Extinction rate of an epidemic with a latent stage

Each site of an infinite chain is empty (0) or holds a particle (exposed, E, or infectious, I). Strings of adjacent sites change as follows:
I → 0 at rate 1
E → I at rate 0.5
I0 → IE and 0I → EI at rate 0.5 each
E → 0 at rate 1
Bound the gap α above the empty state: the supremum of the rates at which the mean particle number decays exponentially from every finite start.

Bounds are rounded outwards (lower ones down, upper ones up). Percentages come from the printed bounds.

Let [w] count the occurrences of a pattern w, with * for any site, and let a prime denote the expected rate of change. Empty sites can be eliminated, as in [E0] = [E] − [EE] − [EI]. Then
[E]′ = −1.5[E] + [I] − 0.5[EI] − 0.5[IE] − [II]
[I]′ = 0.5[E] − [I]
[EE]′ = −3[EE] + 0.5[E*I] − 0.5[EEI] − 0.5[EII] + 0.5[I*E] − 0.5[IEE] − 0.5[IIE]
[EI]′ = 0.5[I] + 0.5[EE] − 3[EI] − 0.5[II] + 0.5[I*I] − 0.5[IEI] − 0.5[III]
[IE]′ = 0.5[I] + 0.5[EE] − 3[IE] − 0.5[II] + 0.5[I*I] − 0.5[IEI] − 0.5[III]
[II]′ = 0.5[EI] + 0.5[IE] − 2[II]

Lower bounds. These equations need not close. It is enough to find a combination F, at least a multiple of the particle number, with F′ ≤ −γF in every finite configuration; then α ≥ γ.
- F = [E] + 2[I] has F′ = −0.5[E] − [I] − 0.5[EI] − 0.5[IE] − [II]. On the configurations E, I, EE, EI, IE, II, −F′/F is 0.50, 0.50, 0.50, 0.67, 0.67, 0.75. In general −F′ − 0.5F = 0.5[EI] + 0.5[IE] + [II] ≥ 0, so α ≥ 0.5.
- F = 17[E] + 30[I] − 2[EE] − 5[EI] − 5[IE] − 8[II] = 15[E] + 22[I] + 2[0E] + 5[0I] + 3[I0] has F′ = −10.5[E] − 18[I] + [EE] + 2.5[EI] + 2.5[IE] + 4[II] − [E*I] + [EEI] + [EII] − [I*E] − 5[I*I] + [IEE] + 5[IEI] + [IIE] + 5[III]. On the configurations E, I, EE, EI, IE, II, −F′/F is 0.62, 0.60, 0.63, 0.62, 0.62, 0.62. In general −F′ − 0.6F = 0.3[E] + 0.2[EE] + 0.5[EI] + 0.5[IE] + 0.8[II] + [E0I] + [I0E] + 5[I0I] ≥ 0, so α ≥ 0.6.

Upper bounds. Ending the process once its particles span more than 2 sites only speeds the decay. The shapes E, I, EE, EI, IE, II then have the generator G = [[−1.5,0.5,0,0,0,0], [0,−2,0,0.5,0.5,0], [2,0,−3,0.5,0.5,0], [1,1,0,−3,0,0.5], [1,1,0,0,−3,0.5], [0,2,0,0,0,−3]]. The vector f = (9, 11, 14, 12, 12, 10) has −Gf = (8, 10, 12, 11, 11, 8) ≤ 0.917f, so α ≤ 0.917. Widths 1, 2, 3, 5, 7 with f optimized give 1.50, 0.901, 0.684, 0.6200, 0.61578 (the last in 2 s).

An F with F′ ≥ −γF likewise gives α ≤ γ. Linear programs over the patterns up to each length, verified in integers, give:
length | α ≥ | α ≤ | seconds
1 | 0.500 | 1.00 | 0.2
2 | 0.6128 | 0.688 | 0.2
3 | 0.61535 | 0.632 | 0.3
4 | 0.61548 | 0.6194 | 0.6
5 | 0.61549 | 0.61644 | 8

So 0.61549 ≤ α ≤ 0.61578, a width of 0.047% of the upper bound. Counts of single sites reach 81% of the upper bound.